TM gap above band 3 of a hexagonal photonic crystal of round rods, with plane group p6

Light in the plane of an infinite crystal obeys −∇²E = (2πν)² εE, for the field perpendicular to the plane, where ν is 1 over the vacuum wavelength. The cell is spanned by two unit vectors 120° apart. With centres in fractional coordinates, ε = 12 in discs of radius 0.09 centred at (2/15, 0.8), (0.2, 1/3), (1/3, 2/15), (2/3, 13/15), (0.8, 2/3) and (13/15, 0.2); and ε = 1 elsewhere. Bound max ν₃(k) and min ν₄(k) over the Brillouin zone.

Bounds, including that on |k|, are rounded outwards (lower ones down, upper ones up). So are the percentages that bound gap/midgap, which come from the printed bounds on ν.

Wave vectors are listed in the reciprocal basis, so exp(2πi G·r) is periodic for integers G = (h, j), and |G|² = (4/3)[h² + hj + j²]. The discs fill f = 6×π×0.09²/(√3/2) ≈ 0.1763 of the cell. So ε has mean 2.939 and Fourier coefficients 11 × f F S, where F = 2J₁(x)/x at x = 2π|G| × radius, and S is the mean of exp(−2πi G·r) over the centres. These are the first few, with each entry calculated from unrounded values:

G | G² | x | F | S | coefficient
(1, 0) | 4/3 | 0.65 | 0.948 | 0.159 | 0.293
(1, 1) | 4 | 1.13 | 0.848 | −0.348 | −0.572
(2, 0) | 16/3 | 1.31 | 0.801 | −0.471 | −0.732
(1, 2) | 28/3 | 1.73 | 0.671 | −0.081 | −0.106
(2, 1) | 28/3 | 1.73 | 0.671 | 0.373 | 0.485
(3, 0) | 12 | 1.96 | 0.591 | −0.206 | −0.236
(2, 2) | 16 | 2.26 | 0.483 | 0.832 | 0.780

Write [g] for a function's matrix in the kept plane waves. Ritz's method, with [ε], gives upper bounds. By Cauchy–Schwarz, multiplication by a positive g is at least the operator that is [1/g]⁻¹ on those waves and 0 on the rest. Apply that to g = c − ε, with a constant c > 12. The omitted waves then decouple and see ε = c. So replacing [ε] by c − [1/g]⁻¹ gives lower bounds, so long as each omitted wave has |k + G|² ≥ cν².

Symmetry and time reversal leave 1/6 of the zone, a triangle with corners Γ = (0, 0), K′ = (2/3, −1/3) and K = (1/3, 1/3). There |k| ≤ 0.6667, so c = (least omitted |G| − 0.6667)²/0.66², rounded down, serves up to ν = 0.66. Where a coarse search puts the edges:

waves | next G² | c | ν₃ at Γ | ν₄ at M = (1/2, 0) | time
13 | 16/3 | 6.19 | ≤ 0.542, no lower bound | ≤ 0.619, no lower bound | 2 ms
43 | 52/3 | 28 | [0.487, 0.519] | [0.539, 0.575] | 6 ms
121 | 48 | 90 | [0.5089, 0.5123] | [0.5623, 0.5659] | 23 ms
349 | 388/3 | 263 | [0.51127, 0.51194] | [0.56467, 0.56536] | 0.3 s

With 349 waves, the symmetry points and corners have:

k | vacuum ν² | ν₃ | ν₄
Γ | 0, 4/3 (×6) | [0.511, 0.512] | [0.601, 0.603]
M = (1/2, 0) | 1/3 (×2), 1 (×2) | [0.484, 0.485] | [0.564, 0.566]
K′ | 4/9 (×3), 16/9 (×3) | [0.382, 0.384] | [0.615, 0.617]

The quadratic form is convex in k. So on a triangle, the top Ritz value in the centre's three lowest states is greatest at a corner, and bounds ν₃ from above. Five triangles give ν₃ ≤ 0.5428:

corners | its ν there
Γ, (1/3, −1/6), (1/6, 1/6) | 0.5412, 0.5060, 0.5060
(1/6, 1/6), (1/3, −1/6), (1/3, 1/12) | 0.4908, 0.5200, 0.4835
(1/6, 1/6), (1/3, 1/12), K | 0.4787, 0.4846, 0.3920
(1/3, −1/6), (1/2, 0), K | 0.5428, 0.4905, 0.4458
(1/3, −1/6), K′, (1/2, 0) | 0.4814, 0.3944, 0.5108

For ν₄, take the lower-bound form, replace it by its tangent in k at the centre, and add a large penalty, of rank three, on its own three lowest states there. The least eigenvalue is then at most ν₄², and concave in k, so it's least at a corner. Five triangles give ν₄ ≥ 0.5413, as the worst cell keeps the better bound that the same test gave on a larger cell, from which it was cut:

corners | its ν there | bound kept from a larger cell
Γ, (1/3, −1/6), K | 0.5678, 0.5417, 0.5471 | –
(1/3, −1/6), (1/2, −1/4), (1/2, 0) | 0.5806, 0.5935, 0.5430 | –
(1/3, −1/6), (1/2, 0), (1/3, 1/12) | 0.5696, 0.5584, 0.5578 | –
(1/3, 1/12), (1/2, 0), K | 0.5710, 0.5470, 0.6050 | –
(1/2, −1/4), K′, (1/2, 0) | 0.5949, 0.6110, 0.5386 | 0.5413 on (1/3, −1/6), K′, (1/2, 0)

Now bisect the worst cell repeatedly, each half keeping its parent's bound if that is better.

triangles | max ν₃ ≤ | min ν₄ ≥ | gap/midgap ≥ | time
1 + 1 | 0.5889 | 0.5185 | not proved | 88 ms
5 + 5 | 0.5428 | 0.5413 | not proved | 0.5 s
20 + 20 | 0.5123 | 0.5582 | 8.5% | 2.3 s
80 + 80 | 0.5120 | 0.5646 | 9.7% | 8.5 s

So 0.5120 < ν < 0.5646 has no TM mode. Conversely ν₃ ≥ 0.51127 at Γ and ν₄ ≤ 0.56536 at M = (1/2, 0), which encloses both edges and limits the ratio to 10.1%. Before rounding, the cutoff's uncertainty in those two levels makes up nearly all of the enclosures' combined width. Those two Ritz states hold 90% and 84% of their electric energy where ε = 12.

TE modes fill this gap: band 2 runs from below 0.501 at M = (1/2, 0) to above 0.659 at Γ.

With 151 waves and other sizes:

radius | max ν₃ | min ν₄
0.075 | [0.569, 0.575] | [0.622, 0.628]
0.085 | [0.526, 0.532] | [0.579, 0.585]
0.095 | [0.490, 0.496] | [0.543, 0.549]
0.105 | [0.460, 0.465] | [0.512, 0.517]

Raising ε anywhere lowers every frequency, so 0.532 < ν < 0.543 stays free of TM modes even if each radius errs independently by up to 0.005.